One biased qubit and two modes with anisotropic and transverse coupling

With Pauli matrices X, Y, Z and untruncated oscillators a and b, in units of a's quantum,
H = 0.5(X + Z) + a†a + 0.5b†b + [(0.5X + 0.25iY)a† + h.c.] + 0.4X(b + b†).
Bound the ground energy E from below, by sums of squares and by constraints on the ground state's moments.

Bounds are rounded outwards (lower ones down, upper ones up). Gaps and percentages come from the printed numbers, unless stated otherwise.

H is real. A Ritz state with up to 10 quanta gives E ≤ −1.20193913, which is S ≈ 0.495 below the uncoupled level at −0.707. Dropping the squares A†A with A = 0.5X + 0.25iY + a and 0.5A†A with A = 0.8X + b leaves −0.6325 + 0.5X + 0.75Z, so E ≥ −1.5339, a gap of 0.67 S.

Any other squares A†A may be dropped too, if what remains acts on the qubit alone. Letting A combine a, a†, b, b† and qubit operators of the same symmetry gives −1.2428, closing 88% of that gap. Further terms in A, the best pair first, with the runners-up in brackets:
Za and Za†: −1.2195, 95% closed (in their place, the pair with Zb would reach about −1.2255 and that with iYb −1.2346).
Xb and Xb†: −1.2079, 98% closed (in their place, the pair with iYa would reach about −1.2120 and that with Zb −1.2138).
Xa and Xa†: −1.2030, 99.7% closed (in their place, the pair with iYa would reach about −1.2068 and that with iYb −1.2076).

Pruned and rounded, such a certificate is H = R + Σ Qᵢⱼvᵢ†vⱼ, with Q positive semidefinite and given by its lower triangle:
v = (1, X, iY, a, b, b†, Za, Za†, Xb, Xb†),
Q = [0.172; 0.201, 0.563; −0.089, −0.25, 0.338; 0, 0, 0, 0.001; −0.077, 0.228, −0.07, 0, 0.352; 0.077, 0.171, −0.07, 0, 0.045, 0.056; 0.066, 0.093, 0.416, 0, 0.049, 0.046, 0.952; −0.066, −0.157, 0.084, 0, −0.046, −0.049, 0, 0.047; −0.065, −0.157, 0.062, 0, −0.049, −0.049, −0.044, 0.044, 0.046; 0.066, 0.157, −0.062, 0, 0.049, 0.049, 0.044, −0.044, −0.045, 0.046].
Expanding reproduces H's terms with oscillators, for example:
Xa: 0.416 + 0.084 = 0.5
iYa: −0.093 − 0.157 = −0.25
Xb: −0.065 + 0.066 + 0.228 + 0.171 = 0.4
a†a: 0.001 + 0.952 + 0.047 = 1
b†b: 0.352 + 0.056 + 0.046 + 0.046 = 0.5
b: −0.077 + 0.077 − 0.157 + 0.157 = 0
Za: 0.066 − 0.066 = 0
iYb: 0.07 − 0.07 = 0
Zb: −0.062 + 0.062 = 0
b²: 0.045 − 0.045 = 0
What remains is R = −1.222, so E ≥ −1.222. This short version closes 94% of the first gap.

Allowing every A that is linear in the oscillators is the same as minimizing ⟨H⟩ over moments of degree 2 with all ⟨A†A⟩ ≥ 0, and gives −1.20228. An eigenstate also has ⟨[H, O]⟩ = 0, which that optimum violates. Of the most violated cases, these four gain most, with shares from unrounded bounds:
[H, Zb] = −0.4iY − iYb − 0.5Zb + 0.5(Xab − Xa†b) − i(Yab + Ya†b) − 0.8i(Yb² + Yb†b) has the mean 0.0096. Imposed alone, it closes 6.8% of what is left.
[H, Za] = −0.25X − 0.5iY − iYa − Za + 0.5(Xa² − Xa†a) − i(Ya² + Ya†a) − 0.8i(Yab + Yb†a) has the mean 0.0065. Imposed alone, it closes 2.7% of what is left.
[H, iYb] = −0.4Z + Xb − Zb − 0.5iYb − Zab − Za†b − 0.8(Zb² + Zb†b) has the mean 0.011. Imposed alone, it closes 2.7% of what is left.
[H, Xa] = −0.5 + 0.25Z − Xa + iYa − 0.5(Za² − Za†a) has the mean 0.0040. Imposed alone, it closes 2.7% of what is left.
A ground state has ⟨O†[H, O]⟩ ≥ 0 as well, since O cannot lower its energy. The cases that limit the fourth moments are
O = a²: ⟨Xa†²a + 0.5iYa†²a + 2a†²a²⟩ ≤ 0.
O = ab: ⟨0.4Xa†b†a + 0.5Xa†b†b + 0.25iYa†b†b + 1.5a†b†ab⟩ ≤ 0.
O = b²: ⟨0.8Xb†²b + b†²b²⟩ ≤ 0.

In the table O runs over the products whose commutator fits the degree, and ⟨Oᵢ†[H, Oⱼ]⟩ is a positive matrix.
constraints | moments | lower bound | gap/S | time
degree 2: squares | 32 | −1.20228 | 6.9e-4 | 9 ms
and [H, O] | 32 | −1.20211 | 3.5e-4 | 9 ms
and O†[H, O] | 32 | −1.20211 | 3.5e-4 | 20 ms
degree 4: squares alone | 145 | −1.20228 | 6.9e-4 | 50 ms
and O†[H, O] for O = a², ab, b² | 145 | −1.201984 | 9.1e-5 | 50 ms
and [H, O] | 145 | −1.201960 | 4.2e-5 | 40 ms
and O†[H, O] | 145 | −1.20193915 | 4.0e-8 | 90 ms
Squares of degree 4 alone gain nothing, as their quartic terms cannot cancel. The solver's residuals are bounded with the ground state's ‖aᵏψ‖ ≤ 0.75ᵏ and ‖bᵏψ‖ ≤ 0.8ᵏ, which follow from taking those powers for O. Maximizing ⟨H⟩ under the last row's constraints gives E ≤ −1.2019390 with no trial state.

With ⟨H⟩ held below the Ritz bound, the sixth row encloses these moments of the equal mixture of ground states:
moment | first row's optimum (uncertified) | proved
⟨X⟩ | −0.869 | [−0.8713, −0.8711]
⟨Z⟩ | −0.389 | [−0.3890, −0.3888]
⟨Xa⟩ | −0.451 | [−0.4501, −0.4500]
⟨iYa⟩ | 0.122 | [0.1218, 0.1220]
⟨Xb⟩ | −0.649 | [−0.6493, −0.6491]
⟨a²⟩ | 0.195 | [0.1945, 0.1946]
⟨a†a⟩ | 0.211 | [0.2112, 0.2113]
⟨b†b⟩ | 0.493 | [0.4944, 0.4946]